Which excitation classes a density-matrix bound needs: thionyl chloride (SOCl₂), (6e, 6o)

The model geometry is Cs, with these bond lengths in Å: each S–Cl 2.12; S–O 1.45. Angles: Cl1–S–Cl2 97°, Cl1–S–O 108°. H is the Coulomb Hamiltonian of 6 electrons in the 6 natural orbitals of a ¹A′ CASSCF/cc-pVDZ solution, with 26 inner orbitals (16 a′, 10 a″) kept full. This finite model is defined by its integrals in double precision, and its lower bounds say nothing about the continuum.

Orbitals (Cs labels; main atomic weights; outer means beyond the valence shells):
1 (a′): σ(S–O); O 2p 66%, S 3p 29%
2 (a′): on O; O 2p 83%
3 (a″): π(S–O); O 2p 82%, S 3p 9%
4 (a″): mixed; S 3p 37%, Cl 3p 14%, non-valence 33%
5 (a′): partly outer
6 (a′): σ*(S–O); S 3p 41%, O 2p 22%, non-valence 19%

The determinant Φ with occupations |222000⟩ lies at −1391.3138 hartree. E is H's lowest singlet eigenvalue, in millihartree (mEh) from there, and −E will be called the correlation energy. If operators are sorted by whether each index is filled or empty in Φ, which classes tighten the lower bound?

Energy bounds are rounded outwards (lower ones down, upper ones up). The gaps and percentages that follow come from the printed numbers.

⟨H⟩ is linear in the one- and two-electron density matrices (the moments), so its minimum under conditions that every state obeys is a lower bound, here certified in interval arithmetic. The minimizing moments are called the optimum. With annihilators a, occupations n = a†a and their total N, ⟨B†B⟩ ≥ 0 for any linear combination B of monomials aa (D), a†a† (Q) or a†a (G). For aaa (T1) or a†aa (T2), the three-electron terms cancel in ⟨B†B + BB†⟩ ≥ 0. The moments are spin-invariant, and obey the sum rules ⟨X(N − 6)⟩ = ⟨XS_z⟩ = 0 for X = 1 or a†a.

Full CI (95 ¹A′ functions) gives a state Ψ with the leading weights |222000⟩ 0.951, |211110⟩ 0.011, |121101⟩ 0.0086, |220200⟩ 0.0077, |112011⟩ 0.0075, |202020⟩ 0.0066 and occupations 1.972, 1.965, 1.962, 0.038, 0.034, 0.029. Ψ proves E ≤ −116.497 and is numerically exact, so a lower bound's gap to that is its own slack. DQG gives E ≥ −119.38 in 0.2 s, a gap of 2.883 mEh, or 2.5% of the correlation energy.

Write o for an annihilator on the filled orbitals 1, 2 and 3, and v for one on the empty 4, 5 and 6. The column Φ has ⟨B†B⟩, or ⟨B†B + BB†⟩, in Φ for a monomial B on distinct spin orbitals. Moments are uncertified. Barring one class of monomials from the B of DQG gives:
class | monomials | Φ | E ≥ without it | factor on the gap
oo (D) | C(6,2) = 15 | 1 | −122.72 | ×2.16
ov (D) | 6×6 = 36 | 0 | −119.40 | ×1.01
vv (D) | C(6,2) = 15 | 0 | −122.72 | ×2.16
o†o† (Q) | C(6,2) = 15 | 0 | −123.04 | ×2.27
o†v† (Q) | 6×6 = 36 | 0 | −119.50 | ×1.04
v†v† (Q) | C(6,2) = 15 | 1 | −123.04 | ×2.27
o†o (G) | 6×6 = 36 | 0 | −126.14 | ×3.34
o†v (G) | 6×6 = 36 | 0 | −742 | ×217
v†o (G) | 6×6 = 36 | 1 | −739 | ×216
v†v (G) | 6×6 = 36 | 0 | −126.31 | ×3.40

Without vv, the optimum violates D, for example on orbitals 3 [π(S–O)] and 4 [mixed]. Take B₁ = a₃↓a₃↑ and B₂ = a₄↓a₄↑.
rounded mean of | Ψ | optimum
B₁†B₁ = n₃↑n₃↓ | 0.9710 | 0.9719
B₂†B₂ = n₄↑n₄↓ | 0.0088 | 0.0078
B₁†B₂ = a†₃↑a†₃↓a₄↓a₄↑ | −0.0892 | −0.0988
In the last column the cross term's size exceeds the Cauchy–Schwarz limit √(0.9719×0.0078) = 0.0871. For B = B₁ + 8B₂, ⟨B†B⟩ = 0.9719 + 64×0.0078 − 16×0.0988 = −0.1097, against 0.1070 in Ψ.

Without v†v†, the optimum violates Q, for example on orbitals 1 [σ(S–O)] and 6 [σ*(S–O)]. Take B₁ = a†₆↑a†₆↓ and B₂ = a†₁↑a†₁↓.
rounded mean of | Ψ | optimum
B₁†B₁ = (1−n₆↑)(1−n₆↓) = 1 − n₆↑ − n₆↓ + n₆↑n₆↓ | 0.9772 | 0.9777
B₂†B₂ = (1−n₁↑)(1−n₁↓) = 1 − n₁↑ − n₁↓ + n₁↑n₁↓ | 0.0055 | 0.0040
B₁†B₂ = a₆↓a₆↑a†₁↑a†₁↓ = a†₁↑a†₁↓a₆↓a₆↑ | −0.0704 | −0.0831
In the last column the cross term's size exceeds the Cauchy–Schwarz limit √(0.9777×0.0040) = 0.0625. For B = B₁ + 9B₂, ⟨B†B⟩ = 0.9777 + 81×0.0040 − 18×0.0831 = −0.1941, against 0.1555 in Ψ.

Without o†v, the optimum violates G, for example on orbitals 1 [σ(S–O)], 2 [on O], 5 [partly outer] and 6 [σ*(S–O)]. Take B₁ = a†₆↓a₁↓, B₂ = a†₅↑a₂↑ and B₃ = a†₁↑a₆↑.
rounded mean of | Ψ | optimum
B₁†B₁ = n₁↓(1−n₆↓) = n₁↓ − n₁↓n₆↓ | 0.985 | 0.882
B₂†B₂ = n₂↑(1−n₅↑) = n₂↑ − n₂↑n₅↑ | 0.982 | 0.881
B₃†B₃ = (1−n₁↑)n₆↑ = n₆↑ − n₁↑n₆↑ | 0.013 | 0.117
B₁†B₂ = a†₁↓a₆↓a†₅↑a₂↑ = −a†₁↓a†₅↑a₆↓a₂↑ | 0.010 | 0.000
B₁†B₃ = a†₁↓a₆↓a†₁↑a₆↑ = a†₁↑a†₁↓a₆↓a₆↑ | −0.070 | −0.319
B₂†B₃ = a†₂↑a₅↑a†₁↑a₆↑ = −a†₁↑a†₂↑a₆↑a₅↑ | −0.037 | −0.320
For B = B₁ + B₂ + 3B₃, the last column gives ⟨B†B⟩ = 0.882 + 0.881 + 9×0.117 + 2×0.000 − 6×0.319 − 6×0.320 = −1.018, against 1.462 in Ψ.

Now add one three-index class to DQG. An eigenvalue is the least value of a condition's mean square over B with coefficients of norm 1, here at the DQG optimum (– if above −10⁻⁵).
class | monomials | Φ | eigenvalue | E ≥ | gap closed
ooo (T1) | C(6,3) = 20 | 1 | – | −119.38 | 0%
oov (T1) | C(6,2)×6 = 90 | 0 | −0.0027 | −119.01 | 13%
ovv (T1) | 6×C(6,2) = 90 | 0 | −0.0028 | −119.04 | 12%
vvv (T1) | C(6,3) = 20 | 1 | – | −119.38 | 0%
o†oo (T2) | 6×C(6,2) = 90 | 0 | – | −119.38 | 0%
o†ov (T2) | 6×6×6 = 216 | 0 | −0.0015 | −119.01 | 13%
o†vv (T2) | 6×C(6,2) = 90 | 1 | – | −119.38 | 0%
v†oo (T2) | 6×C(6,2) = 90 | 1 | – | −119.38 | 0%
v†ov (T2) | 6×6×6 = 216 | 0 | −0.0016 | −119.03 | 12%
v†vv (T2) | 6×C(6,2) = 90 | 0 | – | −119.38 | 0%

Within oov, the DQG optimum violates T1, for example on orbitals 1 [σ(S–O)], 2 [on O], 5 [partly outer] and 6 [σ*(S–O)]. Take B₁ = a₆↓a₂↑a₁↑ and B₂ = a₅↑a₂↓a₂↑ (braces are anticommutators).
rounded mean of | Ψ | DQG
{B₁†, B₁} = n₁↑n₂↑n₆↓ + (1−n₁↑)(1−n₂↑)(1−n₆↓) = 1 − n₁↑ − n₂↑ − n₆↓ + n₁↑n₂↑ + n₁↑n₆↓ + n₂↑n₆↓ | 0.0071 | 0.0070
{B₂†, B₂} = n₂↑n₂↓n₅↑ + (1−n₂↑)(1−n₂↓)(1−n₅↑) | 0.0006 | −0.0001
{B₁†, B₂} = −[n₂↑ + (1−n₂↑)]a†₁↑a†₆↓a₅↑a₂↓ = −a†₁↑a†₆↓a₅↑a₂↓ | −0.0009 | −0.0027
The last column's −0.0001 for B₂ is already impossible, and the cross term makes it worse. For B = B₁ + 2B₂, ⟨B†B + BB†⟩ = 0.0070 − 4×0.0001 − 4×0.0027 = −0.0042, against 0.0059 in Ψ. Alone, this 2×2 block gives E ≥ −119.35, closing 1.0% of the gap.

Two classes in the same B also bring their cross terms. The best six of the 21 pairs within T1 or T2:
pair | their separate shares | E ≥ | gap closed
o†vv with v†ov | 0% and 12% | −118.87 | 18%
o†oo with v†ov | 0% and 12% | −118.90 | 17%
oov with ovv | 13% and 12% | −118.92 | 16%
o†ov with v†vv | 13% and 0% | −118.93 | 16%
o†ov with v†oo | 13% and 0% | −118.93 | 16%
o†ov with v†ov | 13% and 12% | −118.94 | 15%

Across o†vv and v†ov, the DQG optimum violates T2, for example on orbitals 2 [on O], 5 [partly outer] and 6 [σ*(S–O)]. Take B₁ = a†₂↓a₆↑a₅↑ and B₂ = a†₆↓a₅↑a₂↑.
rounded mean of | Ψ | DQG
{B₁†, B₁} = (1−n₂↓)n₅↑n₆↑ + n₂↓(1−n₅↑)(1−n₆↑) = n₂↓ − n₂↓n₅↑ − n₂↓n₆↑ + n₅↑n₆↑ | 0.96408 | 0.96499
{B₂†, B₂} = n₂↑n₅↑(1−n₆↓) + (1−n₂↑)(1−n₅↑)n₆↓ | 0.00078 | 0.00043
{B₁†, B₂} = [n₅↑ + (1−n₅↑)]a†₆↑a†₆↓a₂↓a₂↑ = a†₆↑a†₆↓a₂↓a₂↑ | −0.01489 | −0.02365
In the last column the cross term's size exceeds the Cauchy–Schwarz limit √(0.96499×0.00043) = 0.02037. For B = B₁ + 31B₂, ⟨B†B + BB†⟩ = 0.96499 + 961×0.00043 − 62×0.02365 = −0.08808, against 0.79048 in Ψ. Alone, this 2×2 block gains next to nothing.

Across o†oo and v†ov, the DQG optimum violates T2, for example on orbitals 1 [σ(S–O)], 2 [on O], 5 [partly outer] and 6 [σ*(S–O)]. Take B₁ = a†₁↓a₂↑a₁↑ and B₂ = a†₅↓a₆↑a₁↑.
rounded mean of | Ψ | DQG
{B₁†, B₁} = n₁↑(1−n₁↓)n₂↑ + (1−n₁↑)n₁↓(1−n₂↑) = n₁↓ − n₁↑n₁↓ + n₁↑n₂↑ − n₁↓n₂↑ | 0.0071 | 0.0078
{B₂†, B₂} = n₁↑(1−n₅↓)n₆↑ + (1−n₁↑)n₅↓(1−n₆↑) | 0.0009 | 0.0002
{B₁†, B₂} = [n₁↑ + (1−n₁↑)]a†₂↑a†₅↓a₆↑a₁↓ = a†₂↑a†₅↓a₆↑a₁↓ | 0.0009 | 0.0027
In the last column the cross term's size exceeds the Cauchy–Schwarz limit √(0.0078×0.0002) = 0.0012. For B = B₁ − 2B₂, ⟨B†B + BB†⟩ = 0.0078 + 4×0.0002 − 4×0.0027 = −0.0022, against 0.0071 in Ψ. Alone, this 2×2 block gains next to nothing.

From the best pair, classes are added according to the eigenvalue that they expose at the last optimum.
added | eigenvalue | spin-adapted operators | E ≥ | gap over −E | DQG gap closed | seconds
o†vv, v†ov | −0.0024 | 117 | −118.87 | 2.0% | 18% | 0.2
o†oo | −0.00060 | 153 | −118.092 | 1.4% | 45% | 0.4
o†ov | −0.00073 | 234 | −117.437 | 0.81% | 67% | 0.7
v†oo | −0.00037 | 270 | −117.057 | 0.48% | 81% | 0.9
v†vv | −0.00019 | 306 | −116.986 | 0.42% | 83% | 1
ooo, oov, ovv, vvv | not calculated | 396 | −116.986 | 0.42% | 83% | 0.9

With 30% of the operators, o†vv and v†ov bring 21% of what all of T1 and T2 bring.